A one-dimensional mixture of two Bose gases and two Fermi gases with contact repulsion

Spinless particles fill an infinite line, with ħ = 1, total density 1 and pair potentials λc δ(x − x′). We bound the ground-state energy per particle, E, at λ = 0.02, 0.1, 1 and 2.

Species | Density | Mass | c with A | c with B | c with C | c with D
A (boson) | 0.2 | 1 | 2 | 1 | 0 | 0
B (boson) | 0.2 | 1 | 1 | 8 | 4 | 1
C (fermion) | 0.3 | 1 | 0 | 4 | – | 1
D (fermion) | 0.3 | 1 | 0 | 1 | 1 | –

Bounds on E and e(γ) are rounded outwards (lower ones down, upper ones up). Gaps come from the printed numbers.

A Lieb–Liniger gas of density n, inverse mass μ and coupling g has the energy density μn³e(γ)/2, with γ = g/(μn). Here e rises from γ at weak coupling to π²/3, and is enclosed from its integral equation, at the unrounded γ. The lowest state of any symmetry is bosonic, so this is a lower bound for any set of species that share μ and g. Split H into such pieces, where the μ's of those that hold a species add to at most its 1/mass, and the g's of those that hold a pair to at most its λc. The pieces' energies add to a lower bound. Like fermions never meet, so their coupling counts as ∞.

λ | Piece | n | μ | g | γ | e(γ) ≥ | Energy
0.02 | BCD | 0.8 | 0.012 | 0.02 | 2.08 | 1.078 | 0.00331
0.02 | AB | 0.4 | 0.37 | 0.02 | 0.135 | 0.1152 | 0.00136
0.02 | BC | 0.5 | 0.032 | 0.06 | 3.75 | 1.531 | 0.00306
0.02 | A | 0.2 | 0.63 | 0.02 | 0.159 | 0.1335 | 0.00034
0.02 | B | 0.2 | 0.586 | 0.06 | 0.512 | 0.3732 | 0.00087
0.02 | C | 0.3 | 0.956 | ∞ | ∞ | 3.289 | 0.04245
0.02 | D | 0.3 | 0.988 | ∞ | ∞ | 3.289 | 0.04387
So E ≥ 0.0952.
0.1 | BCD | 0.8 | 0.062 | 0.1 | 2.02 | 1.055 | 0.01674
0.1 | AB | 0.4 | 0.36 | 0.1 | 0.694 | 0.4796 | 0.00552
0.1 | BC | 0.5 | 0.15 | 0.3 | 4.00 | 1.584 | 0.01485
0.1 | A | 0.2 | 0.64 | 0.1 | 0.781 | 0.5271 | 0.00135
0.1 | B | 0.2 | 0.428 | 0.3 | 3.50 | 1.476 | 0.00253
0.1 | C | 0.3 | 0.788 | ∞ | ∞ | 3.289 | 0.03499
0.1 | D | 0.3 | 0.938 | ∞ | ∞ | 3.289 | 0.04165
So E ≥ 0.1176.
1 | BCD | 0.8 | 0.38 | 1 | 3.29 | 1.425 | 0.1386
1 | AB | 0.4 | 0.085 | 0.64 | 18.8 | 2.694 | 0.0073
1 | BC | 0.5 | 0.533 | 3 | 11.3 | 2.392 | 0.0797
1 | A | 0.2 | 0.915 | 1.36 | 7.43 | 2.089 | 0.0076
1 | B | 0.2 | 0.002 | 3.36 | 8400 | 3.288 | 0.00003
1 | C | 0.3 | 0.087 | ∞ | ∞ | 3.289 | 0.0039
1 | D | 0.3 | 0.62 | ∞ | ∞ | 3.289 | 0.0275
So E ≥ 0.264. Unused coupling: AB 0.36.
2 | BCD | 0.8 | 0.59 | 2 | 4.24 | 1.631 | 0.2463
2 | BC | 0.5 | 0.408 | 6 | 29.4 | 2.886 | 0.0736
2 | A | 0.2 | 1 | 4 | 20.0 | 2.724 | 0.0109
2 | B | 0.2 | 0.002 | 8 | 20000 | 3.288 | 0.00003
2 | C | 0.3 | 0.002 | ∞ | ∞ | 3.289 | 0.0001
2 | D | 0.3 | 0.41 | ∞ | ∞ | 3.289 | 0.0182
So E ≥ 0.349. Unused coupling: AB 2.

From above, a group of species shares one Lieb–Liniger wavefunction, with μ averaged over its particles and g over its pairs. Groups that overlap are independent, and add the mean field λc n n′ for each two of their species. Separate domains divide the line; n is then the density inside one, and its energy is weighted by its share.

λ | Group | Domain (share) | n | μ | g | γ | e(γ) ≤ | Energy
0.02 | A | 1 (1) | 0.2 | 1 | 0.04 | 0.200 | 0.1647 | 0.00066
0.02 | B | 1 (1) | 0.2 | 1 | 0.16 | 0.800 | 0.5372 | 0.00215
0.02 | C | 1 (1) | 0.3 | 1 | ∞ | ∞ | 3.290 | 0.04442
0.02 | D | 1 (1) | 0.3 | 1 | ∞ | ∞ | 3.290 | 0.04442
Mean field adds 0.00860, so E ≤ 0.1003.
0.1 | A | 1 (1) | 0.2 | 1 | 0.2 | 1.00 | 0.6393 | 0.00256
0.1 | B | 1 (1) | 0.2 | 1 | 0.8 | 4.00 | 1.585 | 0.00634
0.1 | C | 1 (1) | 0.3 | 1 | ∞ | ∞ | 3.290 | 0.04442
0.1 | D | 1 (1) | 0.3 | 1 | ∞ | ∞ | 3.290 | 0.04442
Mean field adds 0.04300, so E ≤ 0.1408.
1 | A | 1 (0.71) | 20/71 | 1 | 2 | 7.10 | 2.054 | 0.0163
1 | C | 1 (0.71) | 30/71 | 1 | ∞ | ∞ | 3.290 | 0.0881
1 | D | 1 (0.71) | 30/71 | 1 | ∞ | ∞ | 3.290 | 0.0881
1 | B | 2 (0.29) | 20/29 | 1 | 8 | 11.6 | 2.413 | 0.1148
Mean field adds 0.1268, so E ≤ 0.435.
2 | A | 1 (0.72) | 5/18 | 1 | 4 | 14.4 | 2.549 | 0.0197
2 | C | 1 (0.72) | 5/12 | 1 | ∞ | ∞ | 3.290 | 0.0857
2 | D | 1 (0.72) | 5/12 | 1 | ∞ | ∞ | 3.290 | 0.0857
2 | B | 2 (0.28) | 5/7 | 1 | 16 | 22.4 | 2.777 | 0.1417
Mean field adds 0.2500, so E ≤ 0.583.

Method | λ = 0.02 | λ = 0.1 | λ = 1 | λ = 2
E ≥, pieces of one species (0.03 s per λ) | 0.0916 | 0.0977 | 0.110 | 0.112
E ≥, pieces of up to two species (0.06 s) | 0.0945 | 0.1147 | 0.232 | 0.281
E ≥, pieces of up to three species (0.08 s) | 0.0952 | 0.1176 | 0.264 | 0.349
E ≥, pieces of up to four species (0.07 s) | 0.0952 | 0.1176 | 0.264 | 0.349
E ≤, all independent | 0.1003 | 0.1408 | 0.541 | 0.973
E ≤, one group | 1.6450 | 1.6450 | 1.645 | 1.645
E ≤, all apart | 0.5036 | 0.6846 | 1.184 | 1.342
E ≤, best grouping | 0.1003 | 0.1408 | 0.435 | 0.583
best gap/upper bound | 5.1% | 16% | 39% | 40%